O(8) quantum rotors on the hexagonal close-packed lattice

Each site of the infinite hexagonal close-packed lattice has a unit vector n with 8 components, whose squared angular momentum L² has levels l(l + 6). A site has 6 in-plane bonds and 6 interlayer bonds.
H = ½ Σ L_i² − ½ Σ_in-plane n_i·n_j − Σ_interlayer n_i·n_j.
Bound the ground-state energy per site, e.

Bounds are rounded outwards (lower ones down, upper ones up). Gaps come from the printed bounds.

Write the coupling as −(9/2)n·γn, where the matrix γ has 1/18 on in-plane bonds and 1/9 on interlayer bonds. Then −1 ≤ γ ≤ 1, and dropping L² gives e ≥ −9/2. Next give each bond the share |γ_ij| of its ends' kinetic energy. Its ground state is rotation invariant, and there it is |γ_ij| times the pendulum L² − 9 cos θ, with cos θ = n_i·n_j, which is tridiagonal on the zonal harmonics C_l, since cos θ C_l = ((l + 6)C_(l+1) + l C_(l−1))/(2l + 6). Its off-diagonal entries are negative, so putting any positive numbers in place of the C_l bounds it by the least ratio of a row's value to its C_l. Successive ratios C_l/C_(l−1) = 0.15, 0.108, 0.0808, 0.0737, 1, 1, … give at least −1.351. The shares add up to ½ per site, so e ≥ −0.676.

Completing a square gives L_i² ≥ div F_i − F_i² for any tangent field F_i. For a matrix B = b(γ), let F_i be the part of (Bn)_i tangent to the sphere, and s = n_i·(Bn)_i. Then L_i² ≥ 7(B_ii − s) + s² − (Bn)_i², and s² − 7s ≥ −49/4. What is left of H is a quadratic form in unit vectors, which its extreme eigenvalue bounds, so
e ≥ (7/2) tr b − 49/8 − ½ max(b² + 9γ),
with the trace taken per site and the maximum over −1 ≤ γ ≤ 1. Closed walks, with steps u = 1/18 and v = 1/9, give tr γ² = 6u² + 6v² = 5/54, tr γ³ = 12u³ + 36uv² = 13/486, tr γ⁴ = 90u⁴ + 360u²v² + 90v⁴ = 55/1944, tr γ⁵ = 360u⁵ + 2520u³v² + 1440uv⁴ = 155/8748 and tr γ⁶ = 2040u⁶ + 18900u⁴v² + 19440u²v⁴ + 1860v⁶ ≈ 0.0149, while tr γ = 0.
b = 3.84 − 1.17γ has tr b = 3.84 and b² + 9γ = 14.7456 + 0.0144γ + 1.3689γ² ≤ 16.129, so e ≥ −0.750.
b = 3.64 − 1.26γ − 0.32γ² has tr b ≈ 3.61037 and b² + 9γ = 13.2496 − 0.1728γ − 0.742γ² + 0.8064γ³ + 0.1024γ⁴ ≤ 13.259, so e ≥ −0.119.
b = 3.62 − 1.25γ − 0.26γ² − 0.09γ³ has tr b ≈ 3.59352 and b² + 9γ = 13.1044 − 0.05γ − 0.3199γ² − 0.0016γ³ + 0.2926γ⁴ + 0.0468γ⁵ + 0.0081γ⁶ ≤ 13.107, so e ≥ −0.102.
The spherical model's b = √(12.83 − 9γ) has tr b ≥ 3.5579 by Gauss quadrature, so e ≥ −0.088.

From above, independent rotors with |ψ|² = exp(κ cos θ) have ⟨cos θ⟩ = m(κ) = I₄(κ)/I₃(κ) and energy (7/8)κm − (9/2)m². No κ that was tried goes below 0. Let h = 9γn. The Jastrow state |ψ|² = exp(½β Σ n·h) has, by parts, the energy ((7/8)β − ½)⟨n·h⟩. Take β = 0.27. Given the neighbours, n·h has the mean |h|m(β|h|). As m(x)/x falls, |h| ≤ 9, and ⟨h²⟩ ≥ 15/2 by Griffiths' inequality, ⟨n·h⟩ ≥ (5/6)m(2.43) ≥ 0.2364, and e ≤ −0.062. Let |ψ|² be the distribution of the directions of Gaussian vectors, each component with covariance R = (9 + 6.4 − 9γ)^(−1/2). Their correlation ρ ≥ 0.0222 and 0.0380 across bonds gives ⟨n_i·n_j⟩ = (1225π/4096)ρ ₂F₁(½, ½; 5; ρ²) ≥ 0.0208 and 0.0357. The kinetic energy is ⅛ of the Fisher information under rotations, which forgetting the lengths can't raise. So it is at most 7(R_ii (R⁻¹)_ii − 1) ≤ 0.0731, and e ≤ 0.0731 − 3/2 × 0.0208 − 3 × 0.0357 ≤ −0.065.

The table collects the lower bounds, by the degree of b. Gaps to −0.065 are relative to the best trial state's |e|, 0.065.
method | e ≥ | gap | seconds
single bonds | −0.676 | 940% | –
degree 1 | −0.750 | 1054% | 0.002
degree 2 | −0.119 | 83% | 0.006
degree 3 | −0.102 | 57% | 0.006
degree 5 | −0.088 | 35% | 0.007
degree 8 | −0.088 | 35% | 0.02
square root | −0.088 | 35% | 0.1
So −0.088 ≤ e ≤ −0.065. Second-order perturbation theory gives −(3 × 1/4 + 3 × 1)/56 ≈ −0.067, which isn't excluded. Spin waves give −9/2 + 7/2 × 2.952 ≈ 5.83, above a trial state.

With N components, the coupling scaled as N(N − 1), and the better lower bound's gap relative to the size of the upper bound:
N | factor | e ≥ (bonds) | e ≥ (square root) | e ≤ | state | gap
2 | 1/28 | −0.02498 | −0.00676 | −0.00228 | Jastrow | 196%
3 | 3/28 | −0.0739 | −0.0131 | −0.0067 | Jastrow | 96%
5 | 5/14 | −0.2430 | −0.0347 | −0.0224 | Jastrow | 55%
9 | 9/7 | −0.8684 | −0.1102 | −0.0854 | Gaussian | 29%
16 | 30/7 | −2.874 | −0.346 | −0.299 | Gaussian | 16%
32 | 124/7 | −11.886 | −1.374 | −1.281 | Gaussian | 7.3%